A particle in a floor plan of seven rectangles

· · A ·
B C D E
F G · ·

The columns are 2, 1, 2 and 3 wide, and the rows, from the top, 1, 4 and 1 high. Bound the lowest eigenvalue λ of the continuum −∇² in the lettered region, with ψ = 0 on its walls. How much does λ rise when one rectangle is removed?

Bounds, including those on each rise, are rounded outwards (lower ones down, upper ones up). Gaps and rises come from the printed bounds.

Enlarging the region lowers λ, so the enclosing 8×6 box gives λ ≥ π²(1/64 + 1/36) ≥ 0.4283. Rounding it into a disc of the same area 37 also lowers it (Faber–Krahn), so λ ≥ 2.4048²π/37 ≥ 0.4910. Along a wall-to-wall chord of length ℓ, the kinetic energy is at least π²/ℓ² per unit probability. Summed over the axis-parallel chords through a point, 1/ℓ² is 1/64 + 1/25 = 89/1600 in B, C and D; 1/64 + 1/16 = 5/64 in E; 1/25 + 1/9 = 34/225 in F and G; 1/25 + 1/4 = 29/100 in A. So λ ≥ 89π²/1600 ≥ 0.5489.

The inscribed 8×4 rectangle BCDE gives λ ≤ 5π²/64 ≤ 0.7711. A better trial state mixes the normalized ground states of three rectangles, each extended by zero: u₁ on BCDE (8×4, level 0.7711), u₂ on BCFG (3×5, level 1.492) and u₃ on AD (2×5, level 2.863). Where they overlap, (∫uᵢuⱼ, ∫∇uᵢ·∇uⱼ) is (0.389, 0.214) for u₁u₂; (0.583, 0.321) for u₁u₃. These are rounded to the safe side, and ψ = 20u₁ + 2u₂ + u₃ has ∫ψ² ≥ 459.44 and ∫|∇ψ|² ≤ 347.231, so λ ≤ 0.7558.

Hersch's method gives each shared edge its own number p, and adds p∫ψ² over that edge to the energy on one side and −p∫ψ² on the other, which changes nothing in total. Each rectangle then separates into intervals with these Robin coefficients at their ends (∞ at walls), and λ is at least the lowest rectangle's level. The table gives each interval's two coefficients and its ground state, with rounded constants and coordinates measured within the rectangle, and adds up the exact levels, each rounded down.

rectangle | x ends: ground state | y ends: ground state | level ≥
A | (∞, ∞): sin(πx/2) | (−1.54, ∞): sinh(1.34(1−y)) | 2.467 − 1.806 = 0.661
B | (∞, −0.32): sin(0.501x) | (0.92, ∞): sin(0.634(4−y)) | 0.251 + 0.402 = 0.653
C | (0.32, −0.1): cos(0.418x − 0.65) | (1.63, ∞): sin(0.686(4−y)) | 0.175 + 0.470 = 0.645
D | (0.1, 0.3): cos(0.424x − 0.23) | (∞, 1.54): sin(0.681y) | 0.179 + 0.464 = 0.643
E | (−0.3, ∞): sin(0.181(3−x)) | (∞, ∞): sin(πy/4) | 0.032 + 0.616 = 0.648
F | (∞, −0.18): sin(0.650x) | (∞, −0.92): sin(0.486y) | 0.423 + 0.236 = 0.659
G | (0.18, ∞): sin(1.68(1−x)) | (∞, −1.63): sinh(1.46y) | 2.814 − 2.146 = 0.668

Hence λ ≥ 0.643, set by D. Subdividing tightens this. Each row below uses the optimal p on its grid for the lower bound, and Rayleigh–Ritz with piecewise biquadratic functions for the upper one. Graded parts grow as 1:3:5:… from both ends.

parts per side | numbers p | functions | lower | upper | gap/upper | time
1 | 7 | 15 | 0.646 | 0.704 | 8.2% | 7 ms
2 equal | 42 | 85 | 0.660 | 0.696 | 5.2% | 10 ms
4 equal | 196 | 393 | 0.673 | 0.690 | 2.5% | 30 ms
8 equal | 840 | 1681 | 0.6805 | 0.6884 | 1.1% | 80 ms
8 graded | 840 | 1681 | 0.6840 | 0.6876 | 0.52% | 90 ms
16 graded | 3472 | 6945 | 0.6863 | 0.6874 | 0.16% | 0.4 s

The certificate's 0.643 closes 68% of the gap between the chords' 0.5489 and the upper bound 0.6874.

Removing a rectangle can only raise λ. The same method encloses the new level, here for five of the rectangles, favouring the well-occupied ones, beside the (uncertified) probability that each held before. Rises are measured from [0.6863, 0.6874].

removed | probability | lower | upper | rise
B | 12% | 0.8363 | 0.8378 | 21% to 23%
C, which cuts off ADE | 20% | 0.9803 | 0.9813 | 42% to 43%
D, which cuts off A and E | 47% | 1.491 | 1.492 | 116% to 118%
E | 20% | 0.8815 | 0.8832 | 28% to 29%
F | 0.4% | 0.7111 | 0.7129 | 3.4% to 3.9%